Which excitation classes a density-matrix bound needs: germane (GeH₄), (8e, 8o)

The model geometry is Td, with these bond lengths in Å: each Ge–H 1.53. H is the Coulomb Hamiltonian of 8 electrons in the 8 natural orbitals of a ¹A₁ CASSCF/def2-SVP solution, with 14 inner orbitals (7 a₁, 1 a₂, 3 b₁, 3 b₂) kept full. This finite model is defined by its integrals in double precision, and its lower bounds say nothing about the continuum.

Orbitals (C2v labels; main atomic weights):
1 (a₁): σ(Ge–H); Ge 4s 54%, H 1s 45%
2 (a₁): σ(Ge–H); H 1s 57%, Ge 4p 42%
3 (b₁): σ(Ge–H1, Ge–H2); H1/H2 1s 57%, Ge 4p 42%
4 (b₂): σ(Ge–H3, Ge–H4); H3/H4 1s 57%, Ge 4p 42%
5 (a₁): σ*(Ge–H); H 1s 51%, Ge 4s 45%
6 (a₁): σ*(Ge–H); Ge 4p 55%, H 1s 41%
7 (b₁): σ*(Ge–H1, Ge–H2); Ge 4p 55%, H1/H2 1s 41%
8 (b₂): σ*(Ge–H3, Ge–H4); Ge 4p 55%, H3/H4 1s 41%

The determinant Φ with occupations |22220000⟩ lies at −2077.4129 hartree. E is H's lowest singlet eigenvalue, in millihartree (mEh) from there, and −E will be called the correlation energy. If operators are sorted by whether each index is filled or empty in Φ, which classes tighten the lower bound?

Energy bounds are rounded outwards (lower ones down, upper ones up). The gaps and percentages that follow come from the printed numbers.

⟨H⟩ is linear in the one- and two-electron density matrices (the moments), so its minimum under conditions that every state obeys is a lower bound, here certified in interval arithmetic. The minimizing moments are called the optimum. With annihilators a, occupations n = a†a and their total N, ⟨B†B⟩ ≥ 0 for any linear combination B of monomials aa (D), a†a† (Q) or a†a (G). For aaa (T1) or a†aa (T2), the three-electron terms cancel in ⟨B†B + BB†⟩ ≥ 0. The moments are spin-invariant, and obey the sum rules ⟨X(N − 8)⟩ = ⟨XS_z⟩ = 0 for X = 1 or a†a.

Full CI (492 ¹A₁ functions) gives a state Ψ with the leading weights |22220000⟩ 0.956, |21121010⟩ 0.0035, |21211001⟩ 0.0035, |22020020⟩ 0.0033, |22200002⟩ 0.0033, |21120110⟩ 0.0031 and occupations 1.987, 1.975, 1.975, 1.975, 0.031, 0.019, 0.019, 0.019. Ψ proves E ≤ −58.5964 and is numerically exact, so a lower bound's gap to that is its own slack. DQG gives E ≥ −69.56 in 0.08 s, a gap of 10.9636 mEh, or 19% of the correlation energy.

Write o for an annihilator on the filled orbitals 1, 2, 3 and 4, and v for one on the empty 5, 6, 7 and 8. The column Φ has ⟨B†B⟩, or ⟨B†B + BB†⟩, in Φ for a monomial B on distinct spin orbitals. Moments are uncertified. Barring one class of monomials from the B of DQG gives:
class | monomials | Φ | E ≥ without it | factor on the gap
oo (D) | C(8,2) = 28 | 1 | −71.12 | ×1.14
ov (D) | 8×8 = 64 | 0 | −70.27 | ×1.06
vv (D) | C(8,2) = 28 | 0 | −71.33 | ×1.16
o†o† (Q) | C(8,2) = 28 | 0 | −72.87 | ×1.30
o†v† (Q) | 8×8 = 64 | 0 | −70.18 | ×1.06
v†v† (Q) | C(8,2) = 28 | 1 | −72.77 | ×1.29
o†o (G) | 8×8 = 64 | 0 | −73.78 | ×1.38
o†v (G) | 8×8 = 64 | 0 | −106.0 | ×4.32
v†o (G) | 8×8 = 64 | 1 | −105.6 | ×4.29
v†v (G) | 8×8 = 64 | 0 | −74.62 | ×1.46

Without vv, the optimum violates D, for example on orbitals 3 [σ(Ge–H1, Ge–H2)], 4 [σ(Ge–H3, Ge–H4)] and 5 [σ*(Ge–H)]. Take B₁ = a₃↓a₃↑, B₂ = a₄↓a₄↑ and B₃ = a₅↓a₅↑.
rounded mean of | Ψ | optimum
B₁†B₁ = n₃↑n₃↓ | 0.9822 | 0.9839
B₂†B₂ = n₄↑n₄↓ | 0.9822 | 0.9839
B₃†B₃ = n₅↑n₅↓ | 0.0061 | 0.0046
B₁†B₂ = a†₃↑a†₃↓a₄↓a₄↑ | 0.0009 | 0.0023
B₁†B₃ = a†₃↑a†₃↓a₅↓a₅↑ | −0.0414 | −0.0648
B₂†B₃ = a†₄↑a†₄↓a₅↓a₅↑ | −0.0414 | −0.0648
For B = B₁ + B₂ + 11B₃, the last column gives ⟨B†B⟩ = 0.9839 + 0.9839 + 121×0.0046 + 2×0.0023 − 22×0.0648 − 22×0.0648 = −0.3222, against 0.8827 in Ψ.

Without o†o†, the optimum violates Q, for example on orbitals 1, 2 [σ(Ge–H)] and 7 [σ*(Ge–H1, Ge–H2)]. Take B₁ = a†₇↑a†₇↓, B₂ = a†₁↑a†₁↓ and B₃ = a†₂↑a†₂↓.
rounded mean of | Ψ | optimum
B₁†B₁ = (1−n₇↑)(1−n₇↓) = 1 − n₇↑ − n₇↓ + n₇↑n₇↓ | 0.9853 | 0.9839
B₂†B₂ = (1−n₁↑)(1−n₁↓) = 1 − n₁↑ − n₁↓ + n₁↑n₁↓ | 0.0018 | 0.0066
B₃†B₃ = (1−n₂↑)(1−n₂↓) = 1 − n₂↑ − n₂↓ + n₂↑n₂↓ | 0.0044 | 0.0026
B₁†B₂ = a₇↓a₇↑a†₁↑a†₁↓ = a†₁↑a†₁↓a₇↓a₇↑ | −0.0187 | −0.0542
B₁†B₃ = a₇↓a₇↑a†₂↑a†₂↓ = a†₂↑a†₂↓a₇↓a₇↑ | −0.0253 | −0.0414
B₂†B₃ = a₁↓a₁↑a†₂↑a†₂↓ = a†₂↑a†₂↓a₁↓a₁↑ | 0.0027 | −0.0013
For B = B₁ + 7B₂ + 10B₃, the last column gives ⟨B†B⟩ = 0.9839 + 49×0.0066 + 100×0.0026 − 14×0.0542 − 20×0.0414 − 140×0.0013 = −0.2015, against 1.1237 in Ψ.

Without o†v, the optimum violates G, for example on orbitals 2 [σ(Ge–H)], 3 [σ(Ge–H1, Ge–H2)], 4 [σ(Ge–H3, Ge–H4)], 6 [σ*(Ge–H)], 7 [σ*(Ge–H1, Ge–H2)] and 8 [σ*(Ge–H3, Ge–H4)]. Take B₁ = a†₈↑a₄↑, B₂ = a†₂↑a₆↑ and B₃ = a†₃↑a₇↑.
rounded mean of | Ψ | optimum
B₁†B₁ = n₄↑(1−n₈↑) = n₄↑ − n₄↑n₈↑ | 0.984 | 0.979
B₂†B₂ = (1−n₂↑)n₆↑ = n₆↑ − n₂↑n₆↑ | 0.003 | 0.020
B₃†B₃ = (1−n₃↑)n₇↑ = n₇↑ − n₃↑n₇↑ | 0.006 | 0.019
B₁†B₂ = a†₄↑a₈↑a†₂↑a₆↑ = a†₂↑a†₄↑a₈↑a₆↑ | −0.006 | −0.136
B₁†B₃ = a†₄↑a₈↑a†₃↑a₇↑ = a†₃↑a†₄↑a₈↑a₇↑ | 0.006 | 0.136
B₂†B₃ = a†₆↑a₂↑a†₃↑a₇↑ = −a†₃↑a†₆↑a₇↑a₂↑ | −0.003 | 0.001
For B = B₁ + 3B₂ − 3B₃, the last column gives ⟨B†B⟩ = 0.979 + 9×0.020 + 9×0.019 − 6×0.136 − 6×0.136 − 18×0.001 = −0.320, against 1.047 in Ψ.

Now add one three-index class to DQG. An eigenvalue is the least value of a condition's mean square over B with coefficients of norm 1, here at the DQG optimum (– if above −10⁻⁵).
class | monomials | Φ | eigenvalue | E ≥ | gap closed
ooo (T1) | C(8,3) = 56 | 1 | – | −69.56 | 0%
oov (T1) | C(8,2)×8 = 224 | 0 | −0.0036 | −67.09 | 23%
ovv (T1) | 8×C(8,2) = 224 | 0 | −0.0051 | −67.16 | 22%
vvv (T1) | C(8,3) = 56 | 1 | – | −69.56 | 0%
o†oo (T2) | 8×C(8,2) = 224 | 0 | −0.0047 | −68.96 | 5.5%
o†ov (T2) | 8×8×8 = 512 | 0 | −0.0053 | −67.07 | 23%
o†vv (T2) | 8×C(8,2) = 224 | 1 | – | −69.56 | 0%
v†oo (T2) | 8×C(8,2) = 224 | 1 | – | −69.56 | 0%
v†ov (T2) | 8×8×8 = 512 | 0 | −0.0042 | −67.07 | 23%
v†vv (T2) | 8×C(8,2) = 224 | 0 | −0.0020 | −69.32 | 2.2%

Within o†ov, the DQG optimum violates T2, for example on orbitals 1 [σ(Ge–H)], 3 [σ(Ge–H1, Ge–H2)] and 8 [σ*(Ge–H3, Ge–H4)]. For B = a†₃↓a₈↓a₁↑ (braces are anticommutators), {B†, B} = n₁↑(1−n₃↓)n₈↓ + (1−n₁↑)n₃↓(1−n₈↓) = n₃↓ − n₁↑n₃↓ + n₁↑n₈↓ − n₃↓n₈↓ has the mean 0.004 in Ψ, but −0.002 in that optimum. Alone, this inequality gives E ≥ −69.54, closing 0.2% of the gap.

Two classes in the same B also bring their cross terms. The best six of the 21 pairs within T1 or T2:
pair | their separate shares | E ≥ | gap closed
o†vv with v†ov | 0% and 23% | −61.49 | 74%
o†ov with v†oo | 23% and 0% | −61.65 | 72%
ovv with ooo | 22% and 0% | −61.93 | 70%
oov with vvv | 23% and 0% | −61.96 | 69%
v†oo with v†vv | 0% and 2.2% | −65.29 | 39%
o†oo with o†vv | 5.5% and 0% | −65.54 | 37%

Across o†vv and v†ov, the DQG optimum violates T2, for example on orbitals 3 [σ(Ge–H1, Ge–H2)], 5 [σ*(Ge–H)] and 8 [σ*(Ge–H3, Ge–H4)]. Take B₁ = a†₃↑a₈↑a₅↑, B₂ = a†₅↓a₈↑a₃↓ and B₃ = a†₈↓a₅↑a₃↓.
rounded mean of | Ψ | DQG
{B₁†, B₁} = (1−n₃↑)n₅↑n₈↑ + n₃↑(1−n₅↑)(1−n₈↑) = n₃↑ − n₃↑n₅↑ − n₃↑n₈↑ + n₅↑n₈↑ | 0.9667 | 0.9760
{B₂†, B₂} = n₃↓(1−n₅↓)n₈↑ + (1−n₃↓)n₅↓(1−n₈↑) | 0.0106 | 0.0093
{B₃†, B₃} = n₃↓n₅↑(1−n₈↓) + (1−n₃↓)(1−n₅↑)n₈↓ | 0.0081 | 0.0010
{B₁†, B₂} = [n₈↑ + (1−n₈↑)]a†₅↑a†₅↓a₃↓a₃↑ = a†₅↑a†₅↓a₃↓a₃↑ | −0.0414 | −0.0528
{B₁†, B₃} = −[n₅↑ + (1−n₅↑)]a†₈↑a†₈↓a₃↓a₃↑ = −a†₈↑a†₈↓a₃↓a₃↑ | 0.0026 | −0.0194
{B₂†, B₃} = −[n₃↓ + (1−n₃↓)]a†₈↑a†₈↓a₅↓a₅↑ = −a†₈↑a†₈↓a₅↓a₅↑ | −0.0040 | −0.0038
For B = B₁ + 7B₂ + 12B₃, the last column gives ⟨B†B + BB†⟩ = 0.9760 + 49×0.0093 + 144×0.0010 − 14×0.0528 − 24×0.0194 − 168×0.0038 = −0.2675, against 1.4633 in Ψ. Alone, this 3×3 block gives E ≥ −69.50, closing 0.5% of the gap.

Across o†ov and v†oo, the DQG optimum violates T2, for example on orbitals 1, 2 [σ(Ge–H)] and 5, 6 [σ*(Ge–H)]. Take B₁ = a†₆↓a₂↑a₁↑ and B₂ = a†₁↓a₅↑a₁↑.
rounded mean of | Ψ | DQG
{B₁†, B₁} = n₁↑n₂↑(1−n₆↓) + (1−n₁↑)(1−n₂↑)n₆↓ = n₆↓ + n₁↑n₂↑ − n₁↑n₆↓ − n₂↑n₆↓ | 0.9763 | 0.9861
{B₂†, B₂} = n₁↑(1−n₁↓)n₅↑ + (1−n₁↑)n₁↓(1−n₅↑) | 0.0043 | 0.0002
{B₁†, B₂} = [n₁↑ + (1−n₁↑)]a†₁↓a†₂↑a₆↓a₅↑ = a†₁↓a†₂↑a₆↓a₅↑ | −0.0249 | −0.0388
In the last column the cross term's size exceeds the Cauchy–Schwarz limit √(0.9861×0.0002) = 0.0140. For B = B₁ + 16B₂, ⟨B†B + BB†⟩ = 0.9861 + 256×0.0002 − 32×0.0388 = −0.2043, against 1.2803 in Ψ. Alone, this 2×2 block gives E ≥ −69.52, closing 0.4% of the gap.

From the best pair, classes are added according to the eigenvalue that they expose at the last optimum.
added | eigenvalue | spin-adapted operators | E ≥ | gap over −E | DQG gap closed | seconds
o†vv, v†ov | −0.0094 | 280 | −61.49 | 4.9% | 74% | 0.2
o†oo | −0.0019 | 368 | −59.991 | 2.4% | 87% | 0.3
o†ov | −0.00098 | 560 | −59.219 | 1.1% | 94% | 0.7
v†vv | −0.00018 | 648 | −58.804 | 0.35% | 98% | 1
v†oo | −0.00004 | 736 | −58.6619 | 0.11% | 99.4% | 1.2
ooo, oov, ovv, vvv | not calculated | 960 | −58.6619 | 0.11% | 99.4% | 1.4

With 29% of the operators, o†vv and v†ov bring 74% of what all of T1 and T2 bring.